¹²⁹Sn in the d5/2–g7/2–s1/2–d3/2–h11/2 shell model with a Gaussian force

¹²⁹Sn is modelled as 29 neutrons outside an inert ¹⁰⁰Sn core, in the finite basis of the orbits 1d5/2, 0g7/2, 2s1/2, 1d3/2 and 0h11/2 at ε = 0, 0.2, 2.4, 2.6 and 3 MeV. They interact only through the force v exp(−r₁₂²/(0.6 b)²), for oscillator orbitals of length b, with v = −48 MeV in spin singlets and 24 MeV in triplets. Bound the ground-state energy E, the lowest of 448 levels.

Bounds are rounded outwards (lower ones down, upper ones up). Gaps come from the printed numbers, and each set of other percentages is rounded to sum to 100%, counting any unlisted rest.

Some diagonal elements of the interaction V, in MeV:
s1/2–s1/2, J = 0: −0.86
s1/2–d3/2, J = 1, 2: 0.15, −0.18
s1/2–h11/2, J = 5, 6: −0.16, 0.07
d3/2–d3/2, J = 0, 2: −0.48, −0.08
d3/2–h11/2, J = 4…7: 0.14, −0.02, 0.03, −0.24
h11/2–h11/2, J = 0, 2, 4, 6, 8, 10: −0.90, −0.20, −0.10, −0.05, −0.03, −0.01
Between J = 0 pairs in d5/2, g7/2, s1/2, d3/2, h11/2, V ≈ [−0.82, −0.47, −0.32, −0.84, −0.49; −0.47, −0.76, −0.21, −0.31, −1.18; −0.32, −0.21, −0.86, −0.26, −0.26; −0.84, −0.31, −0.26, −0.48, −0.47; −0.49, −1.18, −0.26, −0.47, −0.90].

Average over all determinants of (d5/2)⁶ (g7/2)⁸ (s1/2)² (d3/2)⁴ (h11/2)⁹. Pair counts times means of the unrounded V are 15·(−0.14393) for d5/2–d5/2, 48·(−0.03900) for d5/2–g7/2, 12·(−0.05614) for d5/2–s1/2, 24·(−0.13684) for d5/2–d3/2, 54·(−0.03939) for d5/2–h11/2, 28·(−0.09245) for g7/2–g7/2, 16·(−0.02925) for g7/2–s1/2, 32·(−0.03218) for g7/2–d3/2, 72·(−0.08318) for g7/2–h11/2, 1·(−0.85746) for s1/2–s1/2, 8·(−0.05614) for s1/2–d3/2, 18·(−0.03367) for s1/2–h11/2, 6·(−0.14865) for d3/2–d3/2, 36·(−0.04480) for d3/2–h11/2 and 36·(−0.06298) for h11/2–h11/2. With Σε = 43.8, this centroid gives E ≤ 16.93.

H is the sum over 406 pairs of V + (ε₁ + ε₂)/28, whose lowest eigenvalues are at least −2.702 (J = 0⁺), −1.210 (J = 2⁺), −0.828 (J = 0⁺), −0.730 (J = 4⁺) and −0.505 (J = 9⁻). So E ≥ 406·(−2.702) ≥ −1097.02. By Sasaki's bound one pair state holds at most (29 − 1)/2 = 14 pairs, so filling the multiplets gives E ≥ 14·(−2.702) + 70·(−1.210) + 14·(−0.828) + 126·(−0.730) + 182·(−0.505) ≥ −318.01.

Minimizing ⟨H⟩ over two-body density matrices that obey necessary conditions gives a lower bound. Coupled to good angular momentum, the matrix has 160 entries. D, Q and G require ⟨O†O⟩ ≥ 0 for O = aa, a†a† and a†a, and T1 and T2 require ⟨O†O + OO†⟩ ≥ 0 for a†a†a† and a†a†a, in blocks labelled by the rank and parity of O. Where a row's optimum clearly violates a block not yet imposed, one is named.
conditions | blocks, largest size | E ≥ | gap | violated eigenvalue | time
D | 17, 9 | −1096.92 | 99351% | G(1⁺): −30 | 40 ms
DQ | 34, 9 | 11.82 | 356% | G(1⁺): −0.17 | 80 ms
DG | 37, 14 | 14.68 | 101% | Q(0⁺): −0.14 | 0.1 s
DQG | 54, 14 | 15.06 | 67% | – | 0.2 s
+T1 | 81, 37 | 15.06 | 67% | – | 1 s
+T2 | 112, 118 | 15.07 | 66% | – | 19 s
From above, Hartree–Fock (0.4 s) gives 16.71 and diagonalization in the better parity sector (203 states, 0.1 s) gives 15.81. So 15.07 ≤ E ≤ 15.81 MeV, with the lower bound from the +T2 row, whose own certificate isn't printed. Gaps to that upper bound are shares of 1.12 MeV, the trial state's gain below the centroid.

In the trial state, the DQG certificate's squares make up its gap of 0.75 MeV (G 99%, Q 1%). Of its 20 G blocks, these matter most. Listed, from unrounded values, are the lowest eigenvalue at the DQ optimum, the MeV lost if the block is dropped, its squares' value in the trial state, and the main transitions in its leading square.
block | eigenvalue | loss | value | transitions
(1⁺) | −0.17 | 0.092 | 0.16 | 30% g7/2→g7/2, 22% d5/2→d5/2, 16% g7/2→d5/2
(2⁻) | −0.06 | 0.019 | 0.04 | 94% h11/2→g7/2, 6% g7/2→h11/2
(3⁺) | −0.17 | 0.012 | 0.11 | 30% g7/2→g7/2, 15% g7/2→d5/2, 13% s1/2→g7/2
(4⁻) | −0.13 | 0.0055 | 0.05 | 36% h11/2→g7/2, 35% h11/2→d3/2, 17% h11/2→d5/2

The orbits' occupations (uncertified), and the number of pairs in the fullest J = 0 state, with I the total spin:
optimum | d5/2 | g7/2 | s1/2 | d3/2 | h11/2 | pairs | ⟨I²⟩
DQ | 5.86 | 7.72 | 1.80 | 3.61 | 10.01 | 3.74 | −78.4
DQG | 5.96 | 7.89 | 1.90 | 3.78 | 9.46 | 2.05 | 0.0
+T1 | 5.96 | 7.89 | 1.90 | 3.78 | 9.46 | 2.05 | 0.0
+T2 | 5.96 | 7.90 | 1.90 | 3.78 | 9.46 | 2.05 | 0.03
Hartree–Fock | 6.00 | 8.00 | 2.00 | 4.00 | 9.00 | 1.00 | 34.7
diagonalization | 5.98 | 7.93 | 1.94 | 3.85 | 9.30 | 1.51 | 35.8
The +T2 optimum is still no state, as an odd number of nucleons has ⟨I²⟩ ≥ 3/4.

Neighbouring nuclei, with the same H, have these two lower bounds and upper bound:
nucleus | DQG | +T2 | E ≤
¹²⁷Sn | 11.52 | 11.56 | 12.33
¹²⁸Sn | 13.28 | 13.30 | 13.32
¹²⁹Sn | 15.06 | 15.07 | 15.81
¹³⁰Sn | 16.88 | 16.88 | 16.89
Removing a neutron from ¹²⁹Sn changes E by −2.51 to −1.75 MeV. E(¹²⁸Sn) + E(¹³⁰Sn) − 2E(¹²⁹Sn) is between −1.44 and 0.07, which leaves its sign open.